Closed-form bounds for a C₂₂H₁₆ hydrocarbon with four hexagons in the Hubbard model

The molecule is C₂₂H₁₆, with the SMILES C=Cc1ccc2c(ccc3cc4ccccc4cc32)c1C=C. Its 22 carbons, numbered in that order, have one π orbital each, and the 25 bonds are 1–2–…–19, 20–21–22, 3–20, 6–19, 7–20, 10–19 and 12–17. The Hamiltonian is H = −t Σ hᵢⱼ + U Σ nᵢ↑nᵢ↓, where hᵢⱼ = Σσ (c†ᵢσ cⱼσ + h.c.) hops along a bond. Here t = 1 and U = 2.4, so energies are in units of t.

We bracket E₀, the lowest energy of this finite lattice model with 22 π electrons, from the bond graph and its spectrum. Working figures are rounded, while bounds come from interval arithmetic.

Bounds are rounded outwards (lower ones down, upper ones up), and working figures to the nearest. Gaps and percentages come from the printed bounds, and a percentage after “at least” is rounded down.

The graph is bipartite, with the 11 atoms 1, 3, 5, 7, 9, 11, 13, 15, 17, 19 and 21 on one sublattice and 11 on the other, so by Lieb's theorem the ground state has spin 0. Its adjacency matrix A has no zero eigenvalues, and the eigenvalues are ±x, where y = x² solves y¹¹ − 25y¹⁰ + 264y⁹ − … − 49 = 0. So x = 2.5171, 2.2645, 1.9144, 1.5421, 1.4830, 1.3293, 1.1763, 1, 0.8465, 0.4895 and 0.4329. Dropping the repulsion gives E₀ ≥ −2Σx ≥ −29.992.

Langer and Mattis's bound splits H − 13.2 by spin, into two copies of Tσ + 0.6Σsᵢ(nᵢσ − ½), where Tσ is one spin's hopping and sᵢ = 2nᵢ,−σ − 1 = ±1 is conserved. With s the diagonal matrix of those signs, each is at least −½tr√(A² + 0.36 − 0.6(As + sA)). Changing sign on one sublattice reverses only the last term, so by concavity it can be dropped:
E₀ ≥ 13.2 − tr√(A² + 0.36) ≈ 13.2 − 2(2.5876 + 2.3426 + 2.0062 + 1.6547 + 1.5998 + 1.4584 + 1.3205 + 1.1662 + 1.0376 + 0.7743 + 0.7399) = −20.1756, and the certified bound is E₀ ≥ −20.176.

Counting closed walks avoids the eigenvalues. From tr A² = 50, Jensen's inequality gives E₀ ≥ 13.2 − 22√(25/11 + 0.36) ≥ −22.497. The graph has 25 bonds, 36 two-bond paths, 53 three-bond paths, eight three-armed stars and four 6-cycles, so tr A⁴ = 2×25 + 4×36 = 194 and tr A⁶ = 2×25 + 12×36 + 6×53 + 12×8 + 12×4 = 944. The Gauss rule with these moments of y = x² has nodes at the roots of 442y² − 2767y + 2391, 1.0353 and 5.2248, with weights 15.5022 and 6.4978. It can only overestimate √(y + 0.36), whose fourth derivative is negative, so E₀ ≥ −20.468, which recovers 87% of the 2.321 that Jensen lost.

For upper bounds, let the two spins fill the negative levels of −A with opposite staggered potentials ±Δ. At Δ = 0.4, with ω = √(x² + Δ²), each eigenvalue ±x contributes −x²/ω to the hopping energy and Δ/ω to the total staggered moment.

x | eigenvalues | ω | x²/ω | Δ/ω
2.5171 | 2 | 2.5487 | 2.4859 | 0.1569
2.2645 | 2 | 2.2996 | 2.2299 | 0.1739
1.9144 | 2 | 1.9557 | 1.8740 | 0.2045
1.5421 | 2 | 1.5931 | 1.4927 | 0.2511
1.4830 | 2 | 1.5360 | 1.4318 | 0.2604
1.3293 | 2 | 1.3882 | 1.2729 | 0.2881
1.1763 | 2 | 1.2424 | 1.1137 | 0.3220
1.0000 | 2 | 1.0770 | 0.9285 | 0.3714
0.8465 | 2 | 0.9362 | 0.7654 | 0.4273
0.4895 | 2 | 0.6321 | 0.3791 | 0.6328
0.4329 | 2 | 0.5894 | 0.3180 | 0.6787

The hopping energy is −28.5838, and the moment per atom is m = 0.34246. Each atom's double occupancy is (1 − mᵢ²)/4, and uneven moments only lower the total, so this spin-density wave's repulsion is at most 13.2(1 − m²) ≈ 11.6519, and E₀ ≤ −16.931. A self-consistent unrestricted determinant reaches −17.004, with |n↑ − n↓| = 0.63 (22), 0.62 (1), 0.45 (2, 11, 21), 0.43 (18), 0.40 (9), 0.39 (4, 5, 8), 0.37 (13, 16), 0.36 (20), 0.33 (3, 14, 15), 0.30 (6), 0.29 (7), 0.28 (19), 0.27 (10) and 0.25 (12, 17) on the atoms in brackets.

The free determinant Φ can also be mixed with Σ(nᵢ↑ − ½)(nᵢ↓ − ½)Φ. Φ's bond orders pᵢⱼ = (sign A)ᵢⱼ run from 0.424 on 2–3 to 0.900 on 1–2. Before rounding, they have Σp⁴ = 4.290 over all pairs and Σp³ = 6.137 over bonds. By Wick's theorem the new state has norm² v = (22 + 2×4.290)/16 = 1.911, and lies (29.991 + 2×6.137)/(4v) = 5.529 above Φ. This two-state mixture has about −16.791 + 2.7645 − √(2.7645² + 5.76v), and gives E₀ ≤ −18.345.

With the two-state mixture, −20.176 ≤ E₀ ≤ −18.345, a gap of 10% of that state's binding energy from separate atoms. A matrix-product state of bond dimension 200 reaches −18.990, so at least 35% of that gap is on the upper side. Redoing the closed-form constructions at other U, with Δ retuned (to 0, the free determinant, for U ≤ 2), gives:

U | E₀ ≥ | ≤ spin-density wave | ≤ two-state mixture | gap to the best of these
0.5 | −27.409 | −27.241 | −27.326 | 0.30%
1 | −25.146 | −24.491 | −24.817 | 1.3%
2 | −21.422 | −18.991 | −20.136 | 6.4%
4 | −16.211 | −11.452 | −11.409 | 42%
8 | −10.510 | −6.100 | 5.373 | 72%
16 | −5.919 | −3.105 | 38.482 | 91%